Consistent marginals for the spin-(1, 2) Heisenberg chain with single-ion anisotropy and a staggered field along z

Each cell n ∈ ℤ has spins aₙ and bₙ of lengths 1 and 2 (ħ = 1), and

H = Σₙ [aₙ·bₙ + bₙ·aₙ₊₁ + (aᶻₙ)² + (bᶻₙ)² + 0.25 aᶻₙ − 0.25 bᶻₙ].

Bound the ground-state energy per cell, e, by requiring a cluster's density matrix to look translation invariant.

Gaps and percentages come from the printed, rounded numbers, unless stated otherwise.

On the consecutive sites a₁, b₁, a₂, b₂ (written a₁…b₂), sharing each term equally among its copies gives

K = (1/2) [a₁·b₁ + a₂·b₂ + (aᶻ₁)² + (aᶻ₂)² + (bᶻ₁)² + (bᶻ₂)²] + b₁·a₂ + (1/8) (aᶻ₁ + aᶻ₂) − (1/8) (bᶻ₁ + bᶻ₂),

whose translates add up to H. The lowest sectors of K begin at −3.637 for total Sᶻ = −1 (34 states), −3.9965 for 0 (37) and −3.769 for 1 (34). So e ≥ −3.997 (bounds are verified and rounded outwards). Averaged over translations, the true state has the same reduced density matrix (marginal) on a₁b₁ and a₂b₂, and minimizing ⟨K⟩ under that condition raises the bound to −3.819. To see what matters, each row below requires one more operator to have the same mean on all its copies in the cluster. Each was picked for its gain and simplicity, from up to 13 tried at that step.

operator | copies' means in the previous optimal density matrix | e ≥ | part of the full gain so far | lost if only this row is dropped (from unrounded values)
(bᶻₙ)² | 0.80, 0.31 | −3.868 | 72% | 12%
(aᶻₙ)² | 0.39, 0.51 | −3.847 | 84% | 19%
bᶻₙ | 0.12, 0.32 | −3.831 | 93% | 1%
aᶻₙ | −0.20, −0.09 | −3.824 | 97% | 6%
aₙ·bₙ | −2.45, −2.36 | −3.819 | 100% | 3%

The multipliers of these conditions add terms that cancel between translates. Rounded, they give the certificate

K′ = 0.25 a₁·b₁ + 0.75 a₂·b₂ + b₁·a₂ − 0.15 (aᶻ₁)² + 1.15 (aᶻ₂)² + 0.8 (bᶻ₁)² + 0.2 (bᶻ₂)² − 0.1 aᶻ₁ + 0.35 aᶻ₂ − 0.2 bᶻ₁ − 0.05 bᶻ₂.

The lowest sectors of K′ begin at −3.624 for total Sᶻ = −1, −3.8191 for 0 and −3.813 for 1. So e ≥ −3.820. The last row's −3.819 uses the multipliers before rounding, in a separate certificate.

Matrix-product states of bond dimension χ give e ≤ −3.490 (χ = 2), −3.571 (χ = 4), −3.586 (χ = 8) and −3.588 (χ = 16 to 32). The best product state found has −2.817, so the correlation energy is about 0.771. The table's three lower bounds impose no condition, equal means for the terms of H, and equal marginals. The gap from the third to −3.588 is given relative to the correlation energy.

best cluster tried of each length | states | no condition | terms of H | marginals | gap | time
b₁a₂b₂ | 75 | −3.961 | −3.961 | −3.961 | 48% | 0.08 s
a₁…b₂ | 225 | −3.997 | −3.819 | −3.819 | 30% | 0.2 s
b₁…b₃ | 1125 | −3.800 | −3.713 | −3.711 | 16% | 3 s

Hence −3.711 ≤ e ≤ −3.588. The lower bound comes from the marginals on b₁…b₃, by a separate certificate that is not printed. On b₁…b₃, operators outside H close 2% of the gap left at −3.713.

uncertified mean | optimum on 4 spins | on 5 | trial state
aₙ·bₙ | −2.404 | −2.358 | −2.313
bₙ·aₙ₊₁ | −2.404 | −2.358 | −2.313
(aᶻₙ)² | 0.478 | 0.477 | 0.475
(bᶻₙ)² | 0.572 | 0.590 | 0.637
aᶻₙ | −0.121 | −0.106 | −0.116
bᶻₙ | 0.121 | 0.136 | 0.181

The optimum has entropy under 0.01 bits on a₁…b₂ but 1.77 on a₁b₁, a drop that no translation-invariant state can have. On b₁…b₃ the drop is 1.2 bits.

With coefficient g on O = −aᶻₙ + bᶻₙ, equal marginals within b₁…b₃ and freshly optimized trial states with χ ≤ 16 give:

g | e ≥ | e ≤ | product state | gap | ⟨O⟩ at the optimum | in the trial state
−0.125 | −3.691 | −3.560 | −2.789 | 17% | 0.086 | 0.149
−0.25 | −3.711 | −3.588 | −2.817 | 16% | 0.242 | 0.298
−0.375 | −3.753 | −3.634 | −2.864 | 15% | 0.428 | 0.446
−0.5 | −3.817 | −3.699 | −2.930 | 15% | 0.604 | 0.593
−0.75 | −4.002 | −3.884 | −3.118 | 15% | 0.846 | 0.882